A spin glass with local fields on the triangular lattice, repeating every 9 sites

The infinite triangular lattice consists of the integer points (x, y), with metric R² = x² + xy + y². Spins σ = ±1 have H = −Σ J σσ′ − Σ η σ, with bonds on the pairs at R² = 1. The couplings have periods (3,0) and (0,3). Counting x from 0 along each row, the rows y = 0 to 2 of a cell are abc, def, ghi. Two letters name a bond, which may cross into the next cell. Unless listed, J = 1 and η = 0.

Sample 1: J = −1 on ab, ac, bc, bi, ce, cg, ci, df; η = 1 on i; η = −2 on d; η = 2 on a, c.
Sample 2: J = −1 on ah, di, eh; η = −1 on e, g; η = 1 on a; η = −2 on i; η = 2 on f.
Sample 3: J = −1 on ad, af, be, de, df; η = −1 on h, i; η = 1 on g; η = 2 on c.
Sample 4: J = −1 on ab, di; η = −1 on h; η = −2 on e; η = 2 on a.

Bound each sample's ground-state energy per cell, E₀, over all configurations of the infinite lattice.

Per cell, E = −S + 2W, where S is the sum of the strengths |J| and |η|, and W is that sum over the broken (positive) terms. A loop with a negative product of J, or a path [a…b] with a negative product of J and its two end fields, must break one of these terms. If such loops and paths are weighted so that those through each term add to at most its strength, their total weight is at most W. Those tried here repeat no letter, paths have at most 6 terms, and loops must close in the infinite lattice.

Sample 1 has S = 34. Its shortest candidates have 3 terms ([ac], [ad], [ci], [di], abd, abh, acf, adf, bci, bhi, cef, dfi), and the best weights give W ≥ 6. Breaking ac, ad, bh, cf, ci, di in every cell would pay for these, but gives bcgi no break. Allowing up to 4 terms (26 candidates) gives 7.
The certificate puts weight 1 on abd, bhi, cef, dfi, [ac], [ci], [agd]. So E₀ ≥ −34 + 2·7 = −20.
Setting σ = +1 only on c breaks ab, bi, cf, df, a, i (a single letter is a field), so W = 7 and E₀ = −20. The shortest loops and paths proved 86% of W. A ground state can break terms with spare strength only at zero density, and here these are af, ah, bc, be, cg, de, eg, eh, fh, gh, gi, d.

Sample 2 has S = 34. Its shortest candidates have 3 terms ([ag], [ef], [fi], abh, agh, dfi, dgi, efh, egh), and the best weights give W ≥ 6.
The certificate puts weight 1 on abh, dgi, egh, [ag], [ef], [fi]. So E₀ ≥ −34 + 2·6 = −22.
Setting σ = −1 on the whole cell breaks ah, di, eh, a, f, so W = 6 and E₀ = −22. Strength is spare on ac, ad, af, bc, bd, be, bi, ce, cf, cg, ci, de, df, fh, hi, i.

Sample 3 has S = 32. Its shortest candidates have 3 terms ([ci], [gh], [gi], abd, acf, adf, bce, deg, dfi), and the best weights give W ≥ 7.
The certificate puts weight 1 on abd, acf, bce, deg, dfi, [ci], [gh]. So E₀ ≥ −32 + 2·7 = −18.
Setting σ = +1 on the whole cell breaks ad, af, be, de, df, h, i, so W = 7 and E₀ = −18. Strength is spare on ag, ah, bh, bi, cg, ef, eh, fh, gi, hi, c.

Sample 4 has S = 32. Its shortest candidates have 3 terms ([ah], abd, abh, dfi, dgi), and the best weights give W ≥ 3. Breaking ab, ah, di in every cell would pay for these, but gives [ade] no break. Allowing up to 4 terms (20 candidates) gives 4.
The certificate puts weight 1 on abd, dfi, [ah], [ace]. So E₀ ≥ −32 + 2·4 = −24.
Setting σ = −1 on the whole cell breaks ab, di, a, so W = 4 and E₀ = −24. The shortest loops and paths proved 75% of W. Strength is spare on af, ag, bc, be, bh, bi, cf, cg, ci, de, dg, ef, eg, eh, fh, gh, gi, hi, e.

All this took 0.08 s.